Bounds on ground-state properties from bounds on energies

Example 1: trans-diazene, in 6-31G*

trans-diazene (H₂N₂, SMILES [H]/N=N/[H], with its heavy atoms numbered from the left). Its nuclei are fixed at these points, in Å:
H1 −0.637 −1.214 0
N2 0.188 −0.588 0
N3 −0.188 0.588 0
H4 0.637 1.214 0
We keep 12 electrons in 30 localized RHF/6-31G* orbitals, and freeze 4 core electrons. Filled in Hartree–Fock: 1 = σ(H1–N2), 2 = sp(N2), 3 = σ(N2–N3), 4 = πz(N2–N3), 5 = sp(N3), 6 = σ(N3–H4). Empty: 7 = σ*(H1–N2), 8 = σ*(N2–N3), 9 = πz*(N2–N3), 10 = σ*(N3–H4). Outer (empty, and beyond the valence shells): 11 = s on H1; 12–20 = s, px, py, pz, dxy, dyz, dz², dxz, dx²−y² on N2; 21–29 = s, px, py, pz, dxy, dyz, dz², dxz, dx²−y² on N3; 30 = s on H4.

H is the Hamiltonian in these orbitals, defined by its integrals rounded to doubles, and E₀ is its lowest singlet energy, in this finite basis and not the continuum. Energies are in millihartree, measured from the Hartree–Fock energy, rounded to −109.99159 hartree. Hartree–Fock means the solution that our iterations reach, which need not be the lowest. Bounds are proved, rounding errors included, and other numbers are only computed. The bounds are rounded outwards, and the windows between them come from the printed numbers. A solve can stop short of its optimum, usually by under 0.1 millihartree, so two solves of the same program can differ slightly.

A lower bound L comes from a semidefinite program that writes H − L as a sum of squares, plus terms that vanish at this electron number and spin. The P, Q and G conditions supply the squares O†O in which O is a sum of terms a_p a_q (P), of terms a†_p a†_q (Q), or of terms a†_p a_q and a constant (G). The T2′ condition supplies (C + u)†(C + u) + (C + v)(C + v)†, whose three-body parts cancel. Here C is a sum of cubic terms a†_p a_q a_r, and u and v are sums of single annihilators. We use the doublet part of T2′, in which C has spin ½ and is a sum of terms E_pq a_r, where E_pq = a†_p↑ a_q↑ + a†_p↓ a_q↓. The dual program minimizes the energy over one- and two-electron density matrices that give the vanishing terms a zero mean and no allowed square a negative one. No real state need have these relaxed density matrices.

An upper bound comes from a trial state, for which we try two or more choices of orbitals and starting point, suggested by a rough solve with T2′, and keep the most promising. Apart from the bound, we compute the state's second-order perturbation correction, from a random sample of its terms if there are too many to sum. After the rough solve, each solve starts near the trial state's density matrices or from an earlier solution, so a relaxed value that hardly affects the lower bound can stay too close to the trial state's.

A selected-CI trial state of about 1 million determinants in localized orbitals gives E₀ ≤ −342.54, and second-order perturbation theory would lower its energy by 3.5. P, Q and G give E₀ ≥ −442.87, so the window between the bounds is 100.33 wide. Adding T2′ gives E₀ ≥ −349.13, a window of 6.59.

To bound the mean of an observable A, let E(λ) be the lowest singlet energy of H + λ(A − m), where m is the trial state's mean, rounded. Every lowest singlet of H has E(λ) ≤ E₀ + λ(⟨A⟩ − m), and E₀ ≤ U = −342.54. So a lower bound L on E(λ) gives ⟨A⟩ ≥ m − (U − L)/λ if λ > 0, and ⟨A⟩ ≤ m + (U − L)/|λ| if λ < 0.

If the window is W at λ = 0 and L falls by χλ²/2, the best |λ| is √(2W/χ), which bounds ⟨A⟩ to within √(2Wχ). We estimate χ as 2σ²/Δ, where σ² is the squared norm of (A − m)ψ and Δ is its mean excitation energy, both within the determinants of the trial state ψ. Each solve also gives the relaxed mean of A, and so that of H itself, which is L − λ(relaxed mean of A − m). At the best λ this equals U. So we raise |λ| if it lies below U, and lower |λ| if it lies above. For each sign we stop when it is near U, when the relaxed mean of A is nearly at the end of its range, or after four tries.

Observable 1 is the occupation of σ(N2–N3). Its mean is 2.000 in Hartree–Fock and m = 1.968 in the trial state. The relaxed density matrices give 1.960 with P, Q and G, and 1.965 with T2′. Here σ² = 0.041 and Δ = 3400, so χ ≈ 2.4×10⁻⁵.

With P, Q and G, W ≈ 100, so we start at |λ| = 2900 and expect ±0.069.
λ | relaxed mean of A | E(λ) ≥ | ⟨A⟩ | relaxed mean of H − U
2900 | 0.035 | −4445.58 | ≥ m − 4103.04/2900 ≥ 0.553 | 1503
630 | 1.421 | −497.62 | ≥ m − 155.08/630 ≥ 1.721 | 190
350 | 1.928 | −449.52 | ≥ m − 106.98/350 ≥ 1.662 | −93
530 | 1.801 | −463.95 | ≥ m − 121.41/530 ≥ 1.738 | −33
−2900 | 1.990 | −480.40 | ≤ m + 137.86/2900 ≤ 2.016 | −74
−6200 | 1.995 | −562.24 | ≤ m + 219.70/6200 ≤ 2.004 | −52
−9300 | 1.997 | −649.39 | ≤ m + 306.85/9300 ≤ 2.001 | −37
−12000 | 1.9979 | −728.94 | ≤ m + 386.40/12000 ≤ 2.001 | −28
So 1.738 ≤ ⟨A⟩ ≤ 2.001. The upper end is no news, as A ≤ 2 in any state.

With T2′, W ≈ 6.6, so we start at |λ| = 740 and expect ±0.018.
λ | relaxed mean of A | E(λ) ≥ | ⟨A⟩ | relaxed mean of H − U
740 | 0.8294 | −454.14 | ≥ m − 111.60/740 ≥ 1.817 | 731.0
74 | 1.963 | −349.40 | ≥ m − 6.86/74 ≥ 1.875 | −6.5
220 | 1.957 | −350.54 | ≥ m − 8.00/220 ≥ 1.931 | −5.6
310 | 1.953 | −351.72 | ≥ m − 9.18/310 ≥ 1.938 | −4.5
−740 | 1.9798 | −353.36 | ≤ m + 10.82/740 ≤ 1.983 | −2.1
−910 | 1.9818 | −355.55 | ≤ m + 13.01/910 ≤ 1.983 | −0.5
So 1.938 ≤ ⟨A⟩ ≤ 1.983.

Observable 2 is the net charge of N3, from intrinsic atomic orbitals (built on a minimal ANO-RCC basis), with any outer orbital counted on its own atom. Its mean is −0.222 in Hartree–Fock and m = −0.211 in the trial state. The relaxed density matrices give −0.206 with P, Q and G, and −0.210 with T2′. Here σ² = 0.44 and Δ = 1500, so χ ≈ 5.9×10⁻⁴.

With P, Q and G, W ≈ 100, so we start at |λ| = 580 and expect ±0.34.
λ | relaxed mean of A | E(λ) ≥ | ⟨A⟩ | relaxed mean of H − U
580 | −1.464 | −811.17 | ≥ m − 468.63/580 ≥ −1.019 | 258
290 | −0.850 | −534.49 | ≥ m − 191.95/290 ≥ −0.873 | −7
−580 | 1.052 | −813.01 | ≤ m + 470.47/580 ≤ 0.601 | 262
−290 | 0.429 | −536.49 | ≤ m + 193.95/290 ≤ 0.458 | −8
So −0.873 ≤ ⟨A⟩ ≤ 0.458.

With T2′, W ≈ 6.6, so we start at |λ| = 150 and expect ±0.088.
λ | relaxed mean of A | E(λ) ≥ | ⟨A⟩ | relaxed mean of H − U
150 | −0.543 | −373.87 | ≥ m − 31.33/150 ≥ −0.420 | 18.5
72 | −0.369 | −354.79 | ≥ m − 12.25/72 ≥ −0.382 | −0.9
−150 | 0.119 | −373.88 | ≤ m + 31.34/150 ≤ −0.002 | 18.2
−72 | −0.053 | −354.85 | ≤ m + 12.31/72 ≤ −0.040 | −0.9
So −0.382 ≤ ⟨A⟩ ≤ −0.040.

Observable 3 is the probability n↑n↓ that πz*(N2–N3) holds two electrons. Its mean is 0.000 in Hartree–Fock and m = 0.035 in the trial state. The relaxed density matrices give 0.061 with P, Q and G, and 0.037 with T2′. Here σ² = 0.034 and Δ = 980, so χ ≈ 6.9×10⁻⁵.

With P, Q and G, W ≈ 100, so we start at |λ| = 1700 and expect ±0.12.
λ | relaxed mean of A | E(λ) ≥ | ⟨A⟩ | relaxed mean of H − U
1700 | 0.002 | −483.71 | ≥ m − 141.17/1700 ≥ −0.049 | −85
4800 | 0.000 | −589.50 | ≥ m − 246.96/4800 ≥ −0.017 | −79
−1700 | 0.980 | −1741.06 | ≤ m + 1398.52/1700 ≤ 0.858 | 208
−920 | 0.964 | −1008.96 | ≤ m + 666.42/920 ≤ 0.760 | 188
−510 | 0.895 | −635.94 | ≤ m + 293.40/510 ≤ 0.611 | 145
−310 | 0.496 | −492.72 | ≤ m + 150.18/310 ≤ 0.520 | −7
So −0.017 ≤ ⟨A⟩ ≤ 0.520. The lower end is no news, as A ≥ 0 in any state.

With T2′, W ≈ 6.6, so we start at |λ| = 440 and expect ±0.030.
λ | relaxed mean of A | E(λ) ≥ | ⟨A⟩ | relaxed mean of H − U
440 | 0.014 | −354.65 | ≥ m − 12.11/440 ≥ 0.007 | −2.9
610 | 0.011 | −358.49 | ≥ m − 15.95/610 ≥ 0.008 | −1.3
−440 | 0.931 | −473.72 | ≤ m + 131.18/440 ≤ 0.334 | 263.1
−57 | 0.045 | −349.48 | ≤ m + 6.94/57 ≤ 0.157 | −6.4
−150 | 0.065 | −351.27 | ≤ m + 8.73/150 ≤ 0.094 | −4.2
−190 | 0.080 | −352.70 | ≤ m + 10.16/190 ≤ 0.089 | −1.6
So 0.008 ≤ ⟨A⟩ ≤ 0.089.

Observable 4 is the ionic weight, the sum of n↑n↓ over the orbitals (σ(H1–N2) ± σ*(H1–N2))/√2, which lie mostly at the bond's two ends. Its mean is 0.500 in Hartree–Fock and m = 0.418 in the trial state. The relaxed density matrices give 0.397 with P, Q and G, and 0.416 with T2′. Here σ² = 0.24 and Δ = 1900, so χ ≈ 2.5×10⁻⁴.

With P, Q and G, W ≈ 100, so we start at |λ| = 890 and expect ±0.22.
λ | relaxed mean of A | E(λ) ≥ | ⟨A⟩ | relaxed mean of H − U
890 | 0.174 | −568.48 | ≥ m − 225.94/890 ≥ 0.164 | −9
−890 | 1.657 | −749.83 | ≤ m + 407.29/890 ≤ 0.876 | 695
−280 | 0.539 | −456.63 | ≤ m + 114.09/280 ≤ 0.826 | −80
−460 | 0.619 | −485.44 | ≤ m + 142.90/460 ≤ 0.729 | −50
−540 | 0.665 | −503.25 | ≤ m + 160.71/540 ≤ 0.716 | −27
So 0.164 ≤ ⟨A⟩ ≤ 0.716.

With T2′, W ≈ 6.6, so we start at |λ| = 230 and expect ±0.057.
λ | relaxed mean of A | E(λ) ≥ | ⟨A⟩ | relaxed mean of H − U
230 | 0.352 | −357.03 | ≥ m − 14.49/230 ≥ 0.355 | 0.7
−230 | 0.486 | −356.66 | ≤ m + 14.12/230 ≤ 0.480 | 1.5
So 0.355 ≤ ⟨A⟩ ≤ 0.480.

Observable 5 is the number of electrons in the orbitals that Hartree–Fock leaves empty. Its mean is 0.000 in Hartree–Fock and m = 0.274 in the trial state. The relaxed density matrices give 0.437 with P, Q and G, and 0.294 with T2′. Here σ² = 0.53 and Δ = 2500, so χ ≈ 4.2×10⁻⁴.

With P, Q and G, W ≈ 100, so we start at |λ| = 690 and expect ±0.29.
λ | relaxed mean of A | E(λ) ≥ | ⟨A⟩ | relaxed mean of H − U
690 | 0.133 | −475.89 | ≥ m − 133.35/690 ≥ 0.080 | −36
880 | 0.111 | −504.94 | ≥ m − 162.40/880 ≥ 0.089 | −19
−690 | 5.317 | −2129.53 | ≤ m + 1786.99/690 ≤ 2.864 | 1693
−140 | 1.280 | −506.29 | ≤ m + 163.75/140 ≤ 1.444 | −23
−190 | 1.832 | −570.88 | ≤ m + 228.34/190 ≤ 1.476 | 68
−150 | 1.396 | −517.13 | ≤ m + 174.59/150 ≤ 1.438 | −6
So 0.089 ≤ ⟨A⟩ ≤ 1.438.

With T2′, W ≈ 6.6, so we start at |λ| = 180 and expect ±0.074.
λ | relaxed mean of A | E(λ) ≥ | ⟨A⟩ | relaxed mean of H − U
180 | 0.202 | −354.93 | ≥ m − 12.39/180 ≥ 0.205 | 0.6
−180 | 2.046 | −424.69 | ≤ m + 82.15/180 ≤ 0.731 | 236.8
−25 | 0.315 | −349.88 | ≤ m + 7.34/25 ≤ 0.568 | −6.3
−63 | 0.361 | −352.27 | ≤ m + 9.73/63 ≤ 0.429 | −4.2
−80 | 0.392 | −353.95 | ≤ m + 11.41/80 ≤ 0.417 | −2.0
So 0.205 ≤ ⟨A⟩ ≤ 0.417.

Observable 6 is the product S·S′ of the spins in the orbitals (πz(N2–N3) ± πz*(N2–N3))/√2, which lie mostly at the bond's two ends. Its mean is −0.375 in Hartree–Fock and m = −0.480 in the trial state. The relaxed density matrices give −0.483 with P, Q and G, and −0.479 with T2′. Here σ² = 0.13 and Δ = 980, so χ ≈ 2.7×10⁻⁴.

With P, Q and G, W ≈ 100, so we start at |λ| = 860 and expect ±0.23.
λ | relaxed mean of A | E(λ) ≥ | ⟨A⟩ | relaxed mean of H − U
860 | −0.680 | −558.83 | ≥ m − 216.29/860 ≥ −0.732 | −44
1200 | −0.701 | −630.68 | ≥ m − 288.14/1200 ≥ −0.721 | −23
1400 | −0.709 | −675.74 | ≥ m − 333.20/1400 ≥ −0.718 | −13
−860 | 0.069 | −777.81 | ≤ m + 435.27/860 ≤ 0.027 | 37
−720 | 0.046 | −702.62 | ≤ m + 360.08/720 ≤ 0.021 | 19
So −0.718 ≤ ⟨A⟩ ≤ 0.021.

With T2′, W ≈ 6.6, so we start at |λ| = 220 and expect ±0.060.
λ | relaxed mean of A | E(λ) ≥ | ⟨A⟩ | relaxed mean of H − U
220 | −0.552 | −357.34 | ≥ m − 14.80/220 ≥ −0.548 | 1.0
−220 | −0.374 | −359.96 | ≤ m + 17.42/220 ≤ −0.400 | 5.9
−150 | −0.414 | −354.01 | ≤ m + 11.47/150 ≤ −0.403 | −1.6
−170 | −0.403 | −355.45 | ≤ m + 12.91/170 ≤ −0.404 | 0.2
So −0.548 ≤ ⟨A⟩ ≤ −0.404.

Example 2: trans-diazene with its N3–H4 bond stretched to 1.75 Å, in 6-31G

The definitions and methods carry over from above, with every symbol now referring to this example.

trans-diazene (H₂N₂, SMILES [H]/N=N/[H], with its heavy atoms numbered from the left), with its N3–H4 bond stretched from 1.04 to 1.75 Å. Its nuclei are fixed at these points, in Å:
H1 −0.627 −1.265 0
N2 0.174 −0.609 0
N3 −0.243 0.553 0
H4 1.111 1.661 0
We keep 12 electrons in 20 localized RHF/6-31G orbitals, and freeze 4 core electrons. Filled in Hartree–Fock: 1 = σ(H1–N2), 2 = sp(N2), 3 = σ(N2–N3), 4 = πz(N2–N3), 5 = sp(N3), 6 = σ(N3–H4). Empty: 7 = σ*(H1–N2), 8 = σ*(N2–N3), 9 = πz*(N2–N3), 10 = σ*(N3–H4). Outer (empty, and beyond the valence shells): 11 = s on H1; 12–15 = s, px, py, pz on N2; 16–19 = s, px, py, pz on N3; 20 = s on H4.

Energies are in millihartree, measured from the Hartree–Fock energy, rounded to −109.80788 hartree.

A selected-CI trial state of about 1 million determinants in localized orbitals gives E₀ ≤ −298.38, and second-order perturbation theory would lower its energy by 0.56. P, Q and G give E₀ ≥ −370.81, so the window between the bounds is 72.43 wide. Adding T2′ gives E₀ ≥ −301.96, a window of 3.58.

Every lowest singlet of H has E(λ) ≤ E₀ + λ(⟨A⟩ − m), and E₀ ≤ U = −298.38.

Observable 1 is the probability n↑n↓ that σ*(N3–H4) holds two electrons. Its mean is 0.000 in Hartree–Fock and m = 0.109 in the trial state. The relaxed density matrices give 0.119 with P, Q and G, and 0.109 with T2′. Here σ² = 0.097 and Δ = 630, so χ ≈ 3.1×10⁻⁴.

With P, Q and G, W ≈ 72, so we start at |λ| = 680 and expect ±0.21.
λ | relaxed mean of A | E(λ) ≥ | ⟨A⟩ | relaxed mean of H − U
680 | 0.016 | −414.53 | ≥ m − 116.15/680 ≥ −0.062 | −53
1400 | 0.005 | −486.30 | ≥ m − 187.92/1400 ≥ −0.026 | −42
2300 | 0.002 | −581.14 | ≥ m − 282.76/2300 ≥ −0.014 | −37
3400 | 0.001 | −699.17 | ≥ m − 400.79/3400 ≥ −0.009 | −34
−680 | 0.867 | −644.23 | ≤ m + 345.85/680 ≤ 0.618 | 170
−350 | 0.545 | −434.21 | ≤ m + 135.83/350 ≤ 0.498 | 17
So −0.009 ≤ ⟨A⟩ ≤ 0.498. The lower end is no news, as A ≥ 0 in any state.

With T2′, W ≈ 3.6, so we start at |λ| = 150 and expect ±0.047.
λ | relaxed mean of A | E(λ) ≥ | ⟨A⟩ | relaxed mean of H − U
150 | 0.063 | −305.83 | ≥ m − 7.45/150 ≥ 0.059 | −0.6
−150 | 0.217 | −308.93 | ≤ m + 10.55/150 ≤ 0.180 | 5.6
−89 | 0.162 | −304.14 | ≤ m + 5.76/89 ≤ 0.174 | −1.0
−100 | 0.170 | −304.75 | ≤ m + 6.37/100 ≤ 0.173 | −0.3
So 0.059 ≤ ⟨A⟩ ≤ 0.173.

Observable 2 is the dipole moment along y, in atomic units, with the nuclei and any core included. Its mean is −0.410 in Hartree–Fock and m = −0.552 in the trial state. The relaxed density matrices give −0.584 with P, Q and G, and −0.560 with T2′. Here σ² = 7.0 and Δ = 680, so χ ≈ 0.021.

With P, Q and G, W ≈ 72, so we start at |λ| = 83 and expect ±1.7.
λ | relaxed mean of A | E(λ) ≥ | ⟨A⟩ | relaxed mean of H − U
83 | −3.424 | −482.59 | ≥ m − 184.21/83 ≥ −2.772 | 54
61 | −2.525 | −429.48 | ≥ m − 131.10/61 ≥ −2.702 | −11
−83 | 2.489 | −483.77 | ≤ m + 185.39/83 ≤ 1.682 | 67
−58 | 1.358 | −422.36 | ≤ m + 123.98/58 ≤ 1.586 | −13
So −2.702 ≤ ⟨A⟩ ≤ 1.586.

With T2′, W ≈ 3.6, so we start at |λ| = 19 and expect ±0.39.
λ | relaxed mean of A | E(λ) ≥ | ⟨A⟩ | relaxed mean of H − U
19 | −1.114 | −307.35 | ≥ m − 8.97/19 ≥ −1.025 | 1.7
15 | −0.996 | −305.34 | ≥ m − 6.96/15 ≥ −1.016 | −0.3
−19 | 0.001 | −307.08 | ≤ m + 8.70/19 ≤ −0.094 | 1.8
−15 | −0.121 | −305.11 | ≤ m + 6.73/15 ≤ −0.103 | −0.3
So −1.016 ≤ ⟨A⟩ ≤ −0.103.

Observable 3 is the kinetic energy of the electrons that aren't frozen, in hartree. Its mean is 20.829 in Hartree–Fock and m = 21.388 in the trial state. The relaxed density matrices give 21.472 with P, Q and G, and 21.403 with T2′. Here σ² = 24 and Δ = 1700, so χ ≈ 0.028.

With P, Q and G, W ≈ 72, so we start at |λ| = 72 and expect ±2.0.
λ | relaxed mean of A | E(λ) ≥ | ⟨A⟩ | relaxed mean of H − U
72 | 19.385 | −441.75 | ≥ m − 143.37/72 ≥ 19.396 | 1
−72 | 23.857 | −460.89 | ≤ m + 162.51/72 ≤ 23.646 | 15
So 19.396 ≤ ⟨A⟩ ≤ 23.646.

With T2′, W ≈ 3.6, so we start at |λ| = 16 and expect ±0.45.
λ | relaxed mean of A | E(λ) ≥ | ⟨A⟩ | relaxed mean of H − U
16 | 20.910 | −305.68 | ≥ m − 7.30/16 ≥ 20.931 | 0.3
−16 | 21.912 | −306.25 | ≤ m + 7.87/16 ≤ 21.880 | 0.5
So 20.931 ≤ ⟨A⟩ ≤ 21.880.

Observable 4 is the ionic weight, the sum of n↑n↓ over the orbitals (σ(N2–N3) ± σ*(N2–N3))/√2, which lie mostly at the bond's two ends. Its mean is 0.500 in Hartree–Fock and m = 0.451 in the trial state. The relaxed density matrices give 0.437 with P, Q and G, and 0.450 with T2′. Here σ² = 0.25 and Δ = 2800, so χ ≈ 1.8×10⁻⁴.

With P, Q and G, W ≈ 72, so we start at |λ| = 890 and expect ±0.16.
λ | relaxed mean of A | E(λ) ≥ | ⟨A⟩ | relaxed mean of H − U
890 | 0.261 | −468.10 | ≥ m − 169.72/890 ≥ 0.260 | −1
−890 | 1.013 | −505.86 | ≤ m + 207.48/890 ≤ 0.685 | 293
−360 | 0.564 | −391.40 | ≤ m + 93.02/360 ≤ 0.710 | −52
−540 | 0.603 | −415.21 | ≤ m + 116.83/540 ≤ 0.668 | −35
−620 | 0.625 | −428.21 | ≤ m + 129.83/620 ≤ 0.661 | −22
So 0.260 ≤ ⟨A⟩ ≤ 0.661.

With T2′, W ≈ 3.6, so we start at |λ| = 200 and expect ±0.036.
λ | relaxed mean of A | E(λ) ≥ | ⟨A⟩ | relaxed mean of H − U
200 | 0.411 | −306.00 | ≥ m − 7.62/200 ≥ 0.412 | 0.4
−200 | 0.492 | −305.96 | ≤ m + 7.58/200 ≤ 0.489 | 0.6
So 0.412 ≤ ⟨A⟩ ≤ 0.489.

Observable 5 is the bond order, half the occupation of πz(N2–N3) minus half that of πz*(N2–N3). Its mean is 1.000 in Hartree–Fock and m = 0.897 in the trial state. The relaxed density matrices give 0.861 with P, Q and G, and 0.892 with T2′. Here σ² = 0.15 and Δ = 1200, so χ ≈ 2.5×10⁻⁴.

With P, Q and G, W ≈ 72, so we start at |λ| = 760 and expect ±0.19.
λ | relaxed mean of A | E(λ) ≥ | ⟨A⟩ | relaxed mean of H − U
760 | −0.894 | −1159.99 | ≥ m − 861.61/760 ≥ −0.237 | 500
240 | 0.495 | −411.07 | ≥ m − 112.69/240 ≥ 0.427 | −16
300 | 0.152 | −443.55 | ≥ m − 145.17/300 ≥ 0.413 | 78
250 | 0.460 | −415.25 | ≥ m − 116.87/250 ≥ 0.429 | −8
−760 | 0.964 | −399.51 | ≤ m + 101.13/760 ≤ 1.031 | −50
−1400 | 0.978 | −447.74 | ≤ m + 149.36/1400 ≤ 1.004 | −36
−2000 | 0.984 | −498.52 | ≤ m + 200.14/2000 ≤ 0.998 | −26
−2500 | 0.988 | −543.05 | ≤ m + 244.67/2500 ≤ 0.995 | −17
So 0.429 ≤ ⟨A⟩ ≤ 0.995.

With T2′, W ≈ 3.6, so we start at |λ| = 170 and expect ±0.042.
λ | relaxed mean of A | E(λ) ≥ | ⟨A⟩ | relaxed mean of H − U
170 | 0.734 | −312.47 | ≥ m − 14.09/170 ≥ 0.814 | 13.6
72 | 0.855 | −303.52 | ≥ m − 5.14/72 ≥ 0.825 | −2.1
98 | 0.834 | −304.88 | ≥ m − 6.50/98 ≥ 0.830 | −0.3
−170 | 0.932 | −305.08 | ≤ m + 6.70/170 ≤ 0.937 | −0.8
So 0.830 ≤ ⟨A⟩ ≤ 0.937.

Observable 6 is the occupation of πz*(N2–N3). Its mean is 0.000 in Hartree–Fock and m = 0.102 in the trial state. The relaxed density matrices give 0.161 with P, Q and G, and 0.108 with T2′. Here σ² = 0.16 and Δ = 1200, so χ ≈ 2.7×10⁻⁴.

With P, Q and G, W ≈ 72, so we start at |λ| = 730 and expect ±0.20.
λ | relaxed mean of A | E(λ) ≥ | ⟨A⟩ | relaxed mean of H − U
730 | 0.034 | −398.03 | ≥ m − 99.65/730 ≥ −0.035 | −50
1400 | 0.019 | −449.40 | ≥ m − 151.02/1400 ≥ −0.006 | −35
2000 | 0.013 | −501.13 | ≥ m − 202.75/2000 ≥ 0.000 | −25
2500 | 0.010 | −546.42 | ≥ m − 248.04/2500 ≥ 0.002 | −18
−730 | 1.966 | −1410.06 | ≤ m + 1111.68/730 ≤ 1.625 | 249
−320 | 1.910 | −651.98 | ≤ m + 353.60/320 ≤ 1.207 | 225
−150 | 0.885 | −418.09 | ≤ m + 119.71/150 ≤ 0.901 | −2
So 0.002 ≤ ⟨A⟩ ≤ 0.901.

With T2′, W ≈ 3.6, so we start at |λ| = 160 and expect ±0.044.
λ | relaxed mean of A | E(λ) ≥ | ⟨A⟩ | relaxed mean of H − U
160 | 0.067 | −304.84 | ≥ m − 6.46/160 ≥ 0.061 | −0.9
180 | 0.063 | −305.58 | ≥ m − 7.20/180 ≥ 0.062 | −0.2
−160 | 1.042 | −346.30 | ≤ m + 47.92/160 ≤ 0.402 | 102.5
−25 | 0.120 | −302.25 | ≤ m + 3.87/25 ≤ 0.257 | −3.4
−61 | 0.145 | −303.30 | ≤ m + 4.92/61 ≤ 0.183 | −2.3
−76 | 0.162 | −304.05 | ≤ m + 5.67/76 ≤ 0.177 | −1.1
So 0.062 ≤ ⟨A⟩ ≤ 0.177.